Delsarte–Yudin bounds for 24 axes on ℝP¹¹ with the long-range repulsion −r

N = 24 undirected axes in ℝ¹² act as classical particles. Two at an angle θ have the distance r = sin θ. The energy E sums −r over all 276 pairs, and E₀ is its minimum.

Bounds are rounded outwards (lower ones down, upper ones up). Gaps come from the printed bounds.

With t = cos²θ, a pair has f(t) = −(1 − t)^(1/2). The zonal polynomials of ℝP¹¹ are P₁ = (12t − 1)/11, P₂ = (224t² − 84t + 3)/143, P₃ = (384t³ − 288t² + 48t − 1)/143, P₄ = (12672t⁴ − 14784t³ + 5040t² − 504t + 7)/2431, … By the addition theorem, each structure factor S_k = 1 + (1/12) Σ_pairs P_k(t) is a sum of squares. For h = Σ c_k P_k,
E = 288 c₀ − 12 h(1) + Σ_pairs (f − h) + 12 Σ_(k≥1) c_k S_k,
so E₀ ≥ 288 c₀ − 12 h(1) if h ≤ f and c₁, c₂, … ≥ 0.

Where should h touch f? The uniform moments are ⟨t^j⟩ = 1/12, 1/56, … If S₁ to S_m vanished, a particle's 23 partners would have Σ t^j = 24⟨t^j⟩ − 1 = 1, −4/7, … up to j = m. Rule m, the Gauss or Radau quadrature for these sums, puts w partners at each root t of a polynomial. As f's derivatives are nonnegative, its Hermite interpolant there is an h ≤ f. Each has c_k ≥ 0, and proves E₀ ≥ 12 Σ w f. The last column is the rule's own 1 + Σ w P_(m+1)(t), which no real configuration can make negative. All entries are calculated from the unrounded t and w.
m | polynomial | t (w) | f(t) | lower bound | S_(m+1)
1 | 23t − 1 | 1/23 (23) | −0.9780 | −269.93333 | 0.96
At m = 2, the rule has a root outside (0, 1). Rule 1 has S₃ = 1.1, S₄ = 0.94, S₅ = 1.0, S₆ = 0.98, S₇ = 1.0, and nothing negative up to k = 12, so by duality those degrees add nothing.

The tangent at t = 0.04 is, to 7 decimals,
h = −0.9797959 + 0.5103104(t − 0.04)
= −1.0002083 + 0.5103104t
= −0.9576824 + 0.4677845 P₁.
Here f − h = (t − 0.04)² f⁽²⁾(ξ)/2 ≥ 0, h(1) = −0.4898979 and E₀ ≥ −269.9338.

The best of 1000 numerical descents has, numerically, the same distances around every particle. Its pairs lie at t = 1×10⁻⁶ (×12), 0.042 (×144), 0.050 (×120), where f = −1.000, −0.9789, −0.9747 (at the unrounded t). Its verified energy gives −269.93333 ≤ E₀ ≤ −269.92962. Random positions average −263.752, so the correlation energy (the amount that the upper bound saves) is 6.178. Relative to the correlation energy, the gap is 0.060% at degree 1.

Of the remaining gap of 0.00371, Σ (f − h) supplies 99.6% (all shares are uncertified, and from unrounded values). Here the trial's pairs are assigned to the relaxed optimum's nearest shell in t:
r | partners, relaxed | partners, trial | share of gap
0.978 | 23.0 | 23 | 99.6%
The S_k supply 0.4%. Forbidding P_k at degree 1 adds the last column to the relative gap. A 0 means zero within the solvers' tolerance.
k | c_k | relaxed S_k | trial S_k | share of gap | loss
1 | 0.469 | 0 | 2.5×10⁻⁶ | 0.4% | 98%

No slack term can exceed the gap, so a ground state has every r ≥ 0.89 (by interval bounds on the last f − h; the trial's least is 0.975) and S₁ ≤ 0.00371/(12c₁) ≤ 0.00066.